A one-dimensional mixture of one Bose gas and one Fermi gas with contact repulsion

Spinless particles fill an infinite line, with ħ = 1, total density 1 and pair potentials λc δ(x − x′). We bound the ground-state energy per particle, E, at λ = 0.05, 0.1, 0.5 and 5.

Species | Density | Mass | c with A | c with B
A (boson) | 0.6 | 1 | 3 | 1
B (fermion) | 0.4 | 1 | 1 | –

Bounds on E and e(γ) are rounded outwards (lower ones down, upper ones up). Gaps come from the printed numbers.

A Lieb–Liniger gas of density n, inverse mass μ and coupling g has the energy density μn³e(γ)/2, with γ = g/(μn). Here e rises from γ at weak coupling to π²/3, and is enclosed from its integral equation, at the unrounded γ. The lowest state of any symmetry is bosonic, so this is a lower bound for any set of species that share μ and g. Split H into such pieces, where the μ's of those that hold a species add to at most its 1/mass, and the g's of those that hold a pair to at most its λc. The pieces' energies add to a lower bound. Like fermions never meet, so their coupling counts as ∞.

λ | Piece | n | μ | g | γ | e(γ) ≥ | Energy
0.05 | AB | 1 | 0.037 | 0.05 | 1.35 | 0.80009 | 0.01480
0.05 | A | 0.6 | 0.963 | 0.1 | 0.173 | 0.14444 | 0.01502
0.05 | B | 0.4 | 0.963 | ∞ | ∞ | 3.2898 | 0.10138
So E ≥ 0.1312.
0.1 | AB | 1 | 0.074 | 0.1 | 1.35 | 0.8000 | 0.02960
0.1 | A | 0.6 | 0.926 | 0.2 | 0.360 | 0.2766 | 0.02766
0.1 | B | 0.4 | 0.926 | ∞ | ∞ | 3.289 | 0.09746
So E ≥ 0.1547.
0.5 | AB | 1 | 0.28 | 0.5 | 1.79 | 0.9733 | 0.1363
0.5 | A | 0.6 | 0.72 | 1 | 2.31 | 1.154 | 0.0897
0.5 | B | 0.4 | 0.72 | ∞ | ∞ | 3.289 | 0.0758
So E ≥ 0.301.
5 | AB | 1 | 1 | 5 | 5.00 | 1.768 | 0.884
So E ≥ 0.88. Unused coupling: AA 10.

From above, a group of species shares one Lieb–Liniger wavefunction, with μ averaged over its particles and g over its pairs. Groups that overlap are independent, and add the mean field λc n n′ for each two of their species. Separate domains divide the line; n is then the density inside one, and its energy is weighted by its share.

λ | Group | Domain (share) | n | μ | g | γ | e(γ) ≤ | Energy
0.05 | A | 1 (1) | 0.6 | 1 | 0.15 | 0.250 | 0.2010 | 0.02171
0.05 | B | 1 (1) | 0.4 | 1 | ∞ | ∞ | 3.290 | 0.10528
Mean field adds 0.01200, so E ≤ 0.1390.
0.1 | A | 1 (1) | 0.6 | 1 | 0.3 | 0.500 | 0.3660 | 0.03953
0.1 | B | 1 (1) | 0.4 | 1 | ∞ | ∞ | 3.290 | 0.10528
Mean field adds 0.02400, so E ≤ 0.1689.
0.5 | A | 1 (1) | 0.6 | 1 | 1.5 | 2.50 | 1.212 | 0.1309
0.5 | B | 1 (1) | 0.4 | 1 | ∞ | ∞ | 3.290 | 0.1053
Mean field adds 0.1200, so E ≤ 0.357.
5 | A | 1 (0.57) | 20/19 | 1 | 15 | 14.3 | 2.542 | 0.845
5 | B | 2 (0.43) | 40/43 | 1 | ∞ | ∞ | 3.290 | 0.569
So E ≤ 1.42.

Method | λ = 0.05 | λ = 0.1 | λ = 0.5 | λ = 5
E ≥, pieces of one species (0.02 s per λ) | 0.1269 | 0.1448 | 0.236 | 0.41
E ≥, pieces of up to two species (0.02 s) | 0.1312 | 0.1547 | 0.301 | 0.88
E ≤, all independent | 0.1390 | 0.1689 | 0.357 | 1.62
E ≤, one group | 1.6450 | 1.6450 | 1.645 | 1.65
E ≤, all apart | 0.2835 | 0.3668 | 0.719 | 1.42
E ≤, best grouping | 0.1390 | 0.1689 | 0.357 | 1.42
best gap/upper bound | 5.6% | 8.4% | 16% | 38%